The third electron miniband of a GaAs/AlGaAs superlattice with five layers in 19.3 nm

At zero in-plane momentum, an electron's envelope u(z) has H = −(d/dz) p (d/dz) + V, with p = (38.1/m) meV nm² for a relative mass m. These model layers repeat without end:

layer | material | d (nm) | V (meV) | m
1 | Al0.4Ga0.6As | 2.5 | 330 | 0.1
2 | GaAs | 7 | 0 | 0.067
3 | Al0.4Ga0.6As | 0.8 | 330 | 0.1
4 | GaAs | 8 | 0 | 0.067
5 | Al0.1Ga0.9As | 1 | 85 | 0.075

Enclose miniband 3 for all Bloch vectors, in meV.

All bounds are rounded outwards (lower ones down, upper ones up). Widths, gaps and percentages come from the printed bounds.

A free (Neumann) cut lets u jump, so it can only lower the levels. A hard (Dirichlet) one forces u = 0, and can only raise them. Neither leaves any dependence on the Bloch vector. Cutting all five interfaces leaves boxes with levels V + p(jπ/d)², from j = 0 if free and j = 1 if hard. Here p ≈ 381.00, 568.657, 381.00, 568.657, 508.00 and pπ²/d² ≈ 601.65, 114.54, 5875.5, 87.694, 5013.8. Rounded outwards, the free levels start 0, 0, 85, 87 and the hard ones 88, 115, 351, 459.

Cutting through the middles of layers 1 and 3 leaves two wells.

between layers | lowest free levels ≥ | lowest hard levels ≤
1 and 3 | 35.6, 170.1 | 71.4, 288.4
3 and 1 | 28.1, 128.8, 303.3 | 50.2, 200.5, 447.3

Sorted, these put miniband 3 in [128.8, 200.5] and miniband 4 above 170.1, which doesn't separate them.

Each level is certified by a count. A layer's solution with end values u and w gives ⟨H − E⟩ = a(u² + w²) − 2buw, where q = √(|E − V|/p), a = pq cot qd and b = pq/sin qd (hyperbolic if E < V). Adding these forms gives an exact Schur complement, a cyclic matrix in which neighbouring interfaces couple by −b (the last by +b if u is antiperiodic). So the levels below E number Σ ⌊qd/π⌋, over layers with E > V, plus that matrix's negative pivots (Wittrick–Williams).

By Floquet theory the bottom of miniband 3 is the third periodic level. At E = 143.1, with p and q unrounded in the later columns:

layer | E − V | q | qd | a | b
1 | −186.9 | 0.7004 | 1.751 | 283.434 | 95.531
2 | 143.1 | 0.5016 | 3.512 | 735.673 | −789.043
3 | −186.9 | 0.7004 | 0.560 | 525.077 | 452.213
4 | 143.1 | 0.5016 | 4.013 | 239.906 | −372.732
5 | 58.1 | 0.3382 | 0.338 | 488.484 | 517.814

From the interface before layer 1, the diagonal is 771.918, 1019.107, 1260.750, 764.983, 728.390 and the corner entry −517.814. These rounded entries have pivots 772, 1007, 643, 447, 0.35, of the same signs as the exact ones, so the count is 2 + 0 = 2 and the bottom is above 143.1.

The top of miniband 3 is the third antiperiodic level. At E = 158:

layer | E − V | q | qd | a | b
1 | −172 | 0.6719 | 1.680 | 274.43 | 98.88
2 | 158 | 0.5271 | 3.690 | 490.88 | −575.16
3 | −172 | 0.6719 | 0.538 | 521.26 | 454.07
4 | 158 | 0.5271 | 4.217 | 162.00 | −340.72
5 | 73 | 0.3791 | 0.379 | 483.43 | 520.37

From the interface before layer 1, the diagonal is 757.86, 765.31, 1012.14, 683.26, 645.43 and the corner entry 520.37. These rounded entries have pivots 758, 752, 572, 323, −0.42, of the same signs as the exact ones, so the count is 2 + 1 = 3 and the top is below 158.

Bisecting on the same count gives the levels for each choice of cut:

cut at | bottom ≥ | top ≤ | excess over the last row's width | time
every interface | 85 | 351 | 1694% | –
every barrier | 128.8 | 200.5 | 383% | 0.2 s
middle of layer 1 only | 142.91 | 158.31 | 3.8% | 34 ms on average
middle of layer 2 only | 61 | 209 | 898% | –
middle of layer 3 only | 133.4 | 189.3 | 277% | –
middle of layer 4 only | 67.0 | 159.2 | 522% | –
middle of layer 5 only | 127.9 | 184.6 | 282% | –
no cut | 143.13 | 157.96 | – | 29 ms

The free cut in layer 3 loses about 9.7 at the bottom. Adding γu² just after it and subtracting γu² just before it changes nothing in the uncut crystal, but makes the bound 140.04 at γ = 58, 143.10 at γ = 120 and 125.46 at γ = 230 meV nm. These γ are chosen from the uncut crystal's edge state, as about half, once and twice its p(du/dz)/u ≈ 115 there.

With no cut, the bottom is also at most 143.14 and the top at least 157.95, so the width lies in [14.81, 14.83]. Miniband 2 ends in [61.07, 61.08], so the gap below lies in [82.05, 82.07]. Miniband 4 starts in [217.77, 217.78], so the gap above lies in [59.81, 59.83].